Thermal correlation of the spin-½ XY antiferromagnet on the sodalite net at T = 5

The infinite sodalite net has sites A to F in each cell (x,y,z). The bonds are A–B, A–C, A–D(1,0,0), A–E(0,0,−1), B–C(0,1,0), B–D, B–F(0,0,−1), C–E, C–F(1,0,0), D–E(0,1,0), D–F, E–F and their translates, where a bare letter means cell 0. Each site has Pauli matrices X, Y, Z, and H is the sum of XᵢXⱼ + YᵢYⱼ over bonds. Bound ⟨X₁X₂⟩, where spin 1 is on A and spin 2 is on B, in any equilibrium state at temperature T = 5 that has all of H's symmetries.

Bounds are rounded outwards (lower ones down, upper ones up), unless marked "about". Gaps come from the printed numbers.

In equilibrium no local operator a can lower the free energy, which gives the energy–entropy balance ⟨a†[H,a]⟩/T ≥ ⟨a†a⟩ ln(⟨a†a⟩/⟨aa†⟩). The right side is convex, and so at least its tangent (1 + t)⟨a†a⟩ − c⟨aa†⟩ whenever c ≥ eᵗ.

Number the nearby sites 3 = C, 4 = D(1,0,0), 5 = E(0,0,−1), 6 = C(0,1,0), 7 = D, 8 = F(0,0,−1). Then [H, X₁] = −2iZ₁Y₂ − 2iZ₁Y₃ − 2iZ₁Y₄ − 2iZ₁Y₅ and [H, Z₁] = −2iY₁X₂ + 2iX₁Y₂ − 2iY₁X₃ + 2iX₁Y₃ − 2iY₁X₄ + 2iX₁Y₄ − 2iY₁X₅ + 2iX₁Y₅, and so on. Symmetry, with complex conjugation, reduces the averages needed below to m₁ = ⟨X₁X₂⟩, m₂ = ⟨Z₁Z₂⟩, m₃ = ⟨X₂X₃⟩ and m₄ = ⟨X₂X₅⟩. Each inequality is scaled to whole numbers.

For a lower bound:
a = X₁X₂ + Y₁Y₂ − Z₁Z₂ has ⟨a†a⟩ = 3 + 4m₁ − 2m₂, ⟨aa†⟩ = 3 + 4m₁ − 2m₂ and ⟨a†[H,a]⟩ = −48m₁ − 32m₃ − 16m₄, and with t = 0, c = 1 gives −3m₁ − 2m₃ − m₄ ≥ 0.
a = X₂ − X₁ − iY₁Z₂ + iZ₁Y₂ has ⟨a†a⟩ = 4 − 8m₁ − 4m₂, ⟨aa†⟩ = 4 + 4m₂ and ⟨a†[H,a]⟩ = 8 − 64m₁ − 8m₂ + 32m₃ + 16m₄, and with t = 3/2, c = 9/2 gives 12 + 9m₁ + 33m₂ + 8m₃ + 4m₄ ≥ 0.
a = Z₂ − iX₁Y₂ + iY₁X₂ − Z₁ has ⟨a†a⟩ = 4 − 8m₁ − 4m₂, ⟨aa†⟩ = 4 + 8m₁ − 4m₂ and ⟨a†[H,a]⟩ = 16 − 80m₁ − 16m₂ + 32m₃ + 16m₄, and with t = 2, c = 15/2 gives 53 + 170m₁ − 53m₂ + 16m₃ + 8m₄ ≥ 0.
Added with weights 68, 8, 5, these make 361 + 718m₁ − m₂ + 8m₃ + 4m₄ ≥ 0. As no m exceeds 1 in size, m₁ ≥ −187/359, about −0.521.

For an upper bound:
a = X₁X₂ + Y₁Y₂ + Z₁Z₂ has ⟨a†a⟩ = 3 − 4m₁ − 2m₂, ⟨aa†⟩ = 3 − 4m₁ − 2m₂ and ⟨a†[H,a]⟩ = −48m₁ + 32m₃ + 16m₄, and with t = 0, c = 1 gives −3m₁ + 2m₃ + m₄ ≥ 0.
a = X₂ − X₁ + iY₁Z₂ − iZ₁Y₂ has ⟨a†a⟩ = 4 + 4m₂, ⟨aa†⟩ = 4 − 8m₁ − 4m₂ and ⟨a†[H,a]⟩ = −8 − 48m₁ − 8m₂, and with t = −1/8, c = 23/26 gives −203 − 2168m₁ − 1123m₂ ≥ 0.
a = Z₂ + iX₁Y₂ − iY₁X₂ − Z₁ has ⟨a†a⟩ = 4 + 8m₁ − 4m₂, ⟨aa†⟩ = 4 − 8m₁ − 4m₂ and ⟨a†[H,a]⟩ = −16 − 80m₁ + 16m₂ − 32m₃ − 16m₄, and with t = −1/4, c = 11/14 gives −107 − 990m₁ + 107m₂ − 224m₃ − 112m₄ ≥ 0.
Added with weights 1004, 1, 9, these make −1166 − 14090m₁ − 160m₂ − 8m₃ − 4m₄ ≥ 0. As no m exceeds 1 in size, m₁ ≤ −497/7045, about −0.071.

Imposing this for every a on k connected sites, at 12 equally spaced t up to ±1.375, with stationarity and positive density matrices on k + 1 sites, is a semidefinite program. Gaps are relative to the size of a 14-site cluster's uncertified −0.19.
k | shapes of k sites | unknown averages | m₁ ≥ | m₁ ≤ | gap | time
1 | 1 | 2 | −1.000 | 0.003 | 528% | 0.1 s
2 | 1 | 6 | −0.526 | −0.082 | 234% | 0.2 s
3 | 2 | 55 | −0.410 | −0.102 | 162% | 2 s
The short lower bound above beats the row k = 2, whose grid lacks its t = 0, 3/2 and 2.

At k = 3, the range is [−0.641, 0.641] without the balance inequalities, [−0.640, −0.102] with only the negative t, [−0.411, −0.088] with only the positive t, and [−0.464, −0.099] with four t up to ±1.125. Leaving out stationarity changes neither end by as much as 0.001. At other temperatures, with the t spaced to suit, it is [−0.060, −0.042] at T = 20, [−0.150, −0.071] at T = 10, [−0.639, −0.129] at T = 5/2 and [−0.640, −0.148] at T = 5/4.